Two unequal rooms joined by two doors

The hard box 0 < x < 9, 0 < y < 10 has a thin hard wall at x = 6, open for 0 < y < 4 and 8 < y < 9. Bound the lowest levels of the continuum −∇².

Bounds, including those on the lowest level's shift, are rounded outwards (lower ones down, upper ones up). Gaps, percentages and the shift come from the printed numbers.

Without the wall, the first levels are 181π²/8100 = 0.2205 and 106π²/2025 = 0.5166. With the doors shut, the first is 17π²/450 = 0.372852. At energy E, the mode sin qy with q = mπ/10 has κ = √(q² − E), and with unit value at the wall and zero at both ends, its slope drops there by D = κ(coth 6κ + coth 3κ).

Weinstein's method lowers the levels by relaxing ψ = 0 on the wall to the single condition ∫gψ dy = 0. Take g = 12 on (4, 4.25), 3 on (4.25, 7.75), 1 on (7.75, 8) and 2 on (9, 9.25), so that G = ∫g sin qy dy = [12 cos(4q) − 9 cos(17q/4) − 2 cos(31q/4) − cos(8q) + 2 cos(9q) − 2 cos(37q/4)]/q. At E = 0.344:

m | κ | D | G | G²/D ≤
1 | 0.49528i | −2.845 | 12.668 | −56.40
2 | 0.22535 | 0.6403 | −3.939 | 24.24
3 | 0.737743 | 1.4936 | −5.1693 | 17.90
4 | 1.1114 | 2.226 | 0.455 | 0.10
5 | 1.4572 | 2.915 | 1.020 | 0.36
6 | 1.7914 | 3.583 | 3.131 | 2.74
7 | 2.1195 | 4.239 | 0.200 | 0.01
8 | 2.444 | 4.888 | −3.921 | 3.15
9 | 2.766 | 5.532 | −0.108 | 0.01
10 | 3.0864 | 6.173 | 0.839 | 0.12

The later terms add at most 7.42, for a total of at most −0.35. A negative total means that the constraint removes the one level below E, so λ₁ ≥ 0.344. From above, let ψ solve −∇²ψ = Eψ in each room. Across the doors it is piecewise linear, with 0 at the ends and 6 at 2, 5 at 3.5 and 1 at 8.5. Its transform is F = [11/3 sin(2q) + 28/3 sin(7q/2) − 10 sin(4q) − 2 sin(8q) + 4 sin(17q/2) − 2 sin(9q)]/q². At E = 0.349:

m | κ | D | F | F²D ≤
1 | 0.5003i | −3.521 | 9.961 | −349.3
2 | 0.21397 | 0.6274 | 12.670 | 100.8
3 | 0.7343 | 1.487 | 9.384 | 131.0
4 | 1.109 | 2.221 | 1.306 | 3.8
5 | 1.4555 | 2.911 | −2.339 | 16.0
6 | 1.790 | 3.580 | −2.615 | 24.5
7 | 2.1183 | 4.237 | −0.101 | 0.1
8 | 2.443 | 4.886 | 1.504 | 11.1
9 | 2.765 | 5.530 | 0.014 | 0.1
10 | 3.0855 | 6.171 | −0.5404 | 1.9

The later terms add at most 52.8, for a total of at most −7.2. This has the sign of ∫|∇ψ|² − Eψ², so λ₁ ≤ 0.349. With several functions of each kind the sums become matrices, whose negative eigenvalues count the levels. The first row below starts afresh, with a constant g on each piece of wall and a single hat function in each door, and later rows subdivide these, most finely near the wall's tips.

functions g, ψ | λ₁ | λ₂ | λ₃ | λ₄ | λ₁'s gap/shift | time
2, 2 | 0.333 to 0.356 | 0.536 to 0.614 | 0.805 to 0.872 | 1.02 to 1.17 | 87% | 0.2 s
9, 6 | 0.3456 to 0.3479 | 0.5957 to 0.6019 | 0.833 to 0.845 | 1.151 to 1.157 | 8.7% | 0.2 s
18, 14 | 0.34623 to 0.34672 | 0.5974 to 0.5987 | 0.8358 to 0.8379 | 1.153 to 1.154 | 1.9% | 0.2 s
35, 31 | 0.346420 to 0.346475 | 0.5978 to 0.5981 | 0.8364 to 0.8367 | 1.153 to 1.154 | 0.21% | 0.5 s

The shift of λ₁ from the shut room is 0.02637 to 0.02644, and the table divides by the first. That is 17% of what removing the wall would give, with 50% of it open.